An infinite checkered ladder of GaBi, with a cell of 10.3 bohr and model ions

The chain runs along x with period a = 10.3 bohr, and each cell holds Ga at (0, 2.55, 0), (1/2, −2.55, 0) and Bi at (0, −2.55, 0), (1/2, 2.55, 0), given as (x/a, y, z) with y and z in bohr. The atoms are clamped model ions, with Z = 3, r_c = 1 for Ga, and Z = 5, r_c = 1.1 for Bi. They repel as point charges, and attract an electron by −Z[erf(2r/r_c + 2) + erf(2r/r_c − 2)]/2r. Electrons, N = 16 per cell, move in all of three-dimensional space with kinetic energy p²/2 and repulsion 1/r (atomic units). Bound the ground-state energy per cell, e, in the limit of long periodic supercells. Then do the same for a second geometry (alternating linear chain), with N = 8. That chain runs along x with period a = 9.8 bohr, and each cell holds Ga at (0, 0, 0) and Bi at (1/2, 0, 0), given as (x/a, y, z) with y and z in bohr.

Bounds are rounded outwards (lower ones down, upper ones up). Gaps, percentages and bounds on energy differences come from the printed numbers.

From below. Replace the repulsion by erf(r/s)/r with s = 2, which is smaller and has a positive Fourier transform. Its energy then lies above its tangent at any reference charge (Onsager). Neutralize each ion by Gaussian clouds ∝ exp(−r²/w²), with the charges Ga 3 (w = 2.2); Bi 5 (w = 2.1). The electrons become independent, and a cloud of charge q adds q erf(r/√(w² + s²))/r to its ion's potential, which makes it short-ranged:

r | 0.6 | 1 | 2 | 4 | 6
Ga | 0.48 | −0.40 | −0.51 | −0.043 | −0.0022
Bi | 1.1 | −0.12 | −0.80 | −0.064 | −0.0029

The constants per cell are −N/(s√π) = −4.514 for the electrons' self-energy, −10.624 for the clouds', and 0.852 from the leftover repulsions Σqq′ erfc(d/√(w² + w′² + s²))/d between sites at distance d. They come from these pairs, at unrounded d:

pair | d | number per cell | energy
Ga–Bi | 5.100 | 2 | 0.280
Ga–Bi | 5.150 | 4 | 0.529
Ga–Ga | 7.248 | 2 | 0.014
Bi–Bi | 7.248 | 2 | 0.029
others | – | – | 0.0004

Neumann walls can only lower the levels, so cut space at a centred tube of cross-section 17 × 12. Outside it the potential exceeds −0.011, so nothing there lies below the Fermi level, −0.0954. Each screened ion's potential is negative from the walls on, so adding its mirror images lowers the potential inside and makes it periodic. Those bands are certified with 4192 cosine and plane waves, where a Schur complement for the others costs 0.0031, and on 15 k-points, where concavity in k costs 0.0033. With both allowances they sum to at least −3.944, and the occupied ones, with all but the farthest waves' part of that complement, are:

band | parity | near k = 0 | sampled range | electrons | energy
1 | even in z | −0.458 | −0.458 to −0.420 | 2 | −0.890
2 | even in z | −0.384 | −0.420 to −0.384 | 2 | −0.789
3 | even in z | −0.274 | −0.315 to −0.274 | 2 | −0.604
4 | even in z | −0.236 | −0.302 to −0.217 | 2 | −0.512
5 | even in z | −0.199 | −0.214 to −0.135 | 2 | −0.345
6 | even in z | −0.172 | −0.172 to −0.129 | 2 | −0.305
7 | odd in z | −0.149 | −0.149 to −0.115 | 2 | −0.274
8 | even in z | −0.142 | −0.142 to −0.032 | 0.8 | −0.098
9 | odd in z | −0.094 | −0.115 to −0.094 | 1.2 | −0.123
The energies total −3.940. Concavity, the farthest waves and rounding take off another 0.004.

From above. Take Bloch orbitals that vanish on the walls (3650 waves, periodic parts frozen around each of 5 k-points). Confining the electric field to the tube can only raise its energy (Thomson), which bounds the electrostatics by an Ewald sum over mirror images, whose cores only repel. The freezing damps exchange at separation r by no more than a factor 1 − (r/28)², and what lies beyond is negative and dropped.

trial state | kinetic | ions and Hartree ≤ | exchange ≤ | e ≤ | time
unpolarized | 4.713 | −15.837 | −3.558 | −14.68 | 7 s

The lower bound depends on the clouds as follows, each with its own s. The sums list the three constants in the order above, and gaps are relative to the trial state's exchange energy.

clouds | s | constants + bands | e ≥ | gap to −14.68, over 3.558 | time
points (w = 0) | 2.8 | −3.224 − 13.702 + 0.169 − 3.146 | −19.91 | 147% | 12 s
Ga 3 (w = 2.2); Bi 5 (w = 2.1) | 2 | −4.514 − 10.624 + 0.852 − 3.944 | −18.23 | 100% | 13 s

At fixed clouds, s trades two losses, measured here in the best trial state: the dropped repulsion erfc(r/s)/r, mirror images included, and the energy of the density's fluctuations about its mean.

s | dropped repulsion | fluctuations | constants + bands | e ≥
0.9 | 0.306 | 6.74 | −10.030 − 12.226 + 0.398 − 0.774 | −22.64
1.4 | 0.754 | 3.44 | −6.448 − 11.568 + 0.548 − 1.675 | −19.15
2 | 1.56 | 1.87 | −4.514 − 10.624 + 0.852 − 3.944 | −18.23
2.5 | 2.42 | 1.24 | −3.611 − 9.811 + 1.227 − 6.394 | −18.59
3 | 3.41 | 0.874 | −3.009 − 9.032 + 1.719 − 9.120 | −19.45

The walls can also be moved in. The spreads are the electrons' uncertified rms y and z.

tube | potential outside ≥ | e ≥ (Neumann) | spread | e ≤ (Dirichlet) | spread
12 × 7 | −0.42 | −21.07 | some at the floor | −13.80 | 2.82, 1.28
15 × 10 | −0.051 | −18.28 | 2.89, 1.59 | −14.60 | 2.92, 1.51
17 × 12 | −0.011 | −18.23 | 2.86, 1.57 | −14.68 | 2.95, 1.56

So −18.23 ≤ e ≤ −14.68, a gap of 0.222 per electron. Per cell it is 100% of the trial exchange energy and 24% of the upper bound's size. Narrowing the tube to 12 × 7 costs 2.84 below and 0.88 above, and there the proved floor outside, which is not sharp, limits the Fermi level. At s = 2 the two losses make up 43.9% and 52.7% of the gap, and the band sum's allowances 0.2%, which leaves 3.2% for the rest.

The second chain. With s = 2.1 and the clouds Ga 1.7 (w = 1.9) + 1.3 (w = 3); Bi 5 (w = 2.1), the pair terms include 0.438 from 2 Ga–Bi at 4.900. In a tube of 12 × 12, the floor outside is −0.0088 and the bands fill to −0.137:

band | parity | near k = 0 | sampled range | electrons | energy
1 | even in y, even in z | −0.459 | −0.459 to −0.436 | 2 | −0.897
2 | even in y, even in z | −0.261 | −0.363 to −0.261 | 2 | −0.637
3 | even in y, even in z | −0.220 | −0.220 to −0.018 | 1.02 | −0.186
4 | odd in y, even in z | −0.153 | −0.153 to −0.133 | 1.49 | −0.219
5 | even in y, odd in z | −0.153 | −0.153 to −0.133 | 1.49 | −0.219
The energies total −2.158. Concavity, the farthest waves and rounding take off another 0.003.

trial state | kinetic | ions and Hartree ≤ | exchange ≤ | e ≤ | time
unpolarized | 2.320 | −7.885 | −1.721 | −7.28 | 1 s

clouds | s | constants + bands | e ≥ | gap to −7.28, over 1.721 | time
points (w = 0) | 2.9 | −1.556 − 6.615 + 0.103 − 1.758 | −9.83 | 148% | 1 s
Ga 3 (w = 2.4); Bi 5 (w = 2.1) | 2.1 | −2.149 − 5.150 + 0.427 − 2.161 | −9.04 | 102% | 1 s
Ga 1.7 (w = 1.9) + 1.3 (w = 3); Bi 5 (w = 2.1) | 2.1 | −2.149 − 5.162 + 0.439 − 2.161 | −9.04 | 102% | 1 s

s | dropped repulsion | fluctuations | constants + bands | e ≥
0.95 | 0.161 | 3.17 | −4.751 − 5.993 + 0.249 − 0.492 | −10.99
1.5 | 0.403 | 1.58 | −3.009 − 5.628 + 0.319 − 1.066 | −9.39
2.1 | 0.779 | 0.892 | −2.149 − 5.162 + 0.439 − 2.161 | −9.04
2.6 | 1.16 | 0.606 | −1.736 − 4.768 + 0.577 − 3.272 | −9.20
3.2 | 1.66 | 0.411 | −1.410 − 4.322 + 0.780 − 4.679 | −9.64

tube | potential outside ≥ | e ≥ (Neumann) | spread | e ≤ (Dirichlet) | spread
7 × 7 | −0.25 | −9.55 | some at the floor | −6.67 | 1.31, 1.31
10 × 10 | −0.036 | −9.07 | 1.59, 1.59 | −7.22 | 1.52, 1.52
12 × 12 | −0.0088 | −9.04 | 1.55, 1.55 | −7.28 | 1.58, 1.58

So −9.04 ≤ e ≤ −7.28, a gap of 0.220 per electron. Per formula unit (2 in the first cell and 1 in the second), the second energy minus the first lies between −1.70 and 1.84, though the upper bounds alone differ by 0.06.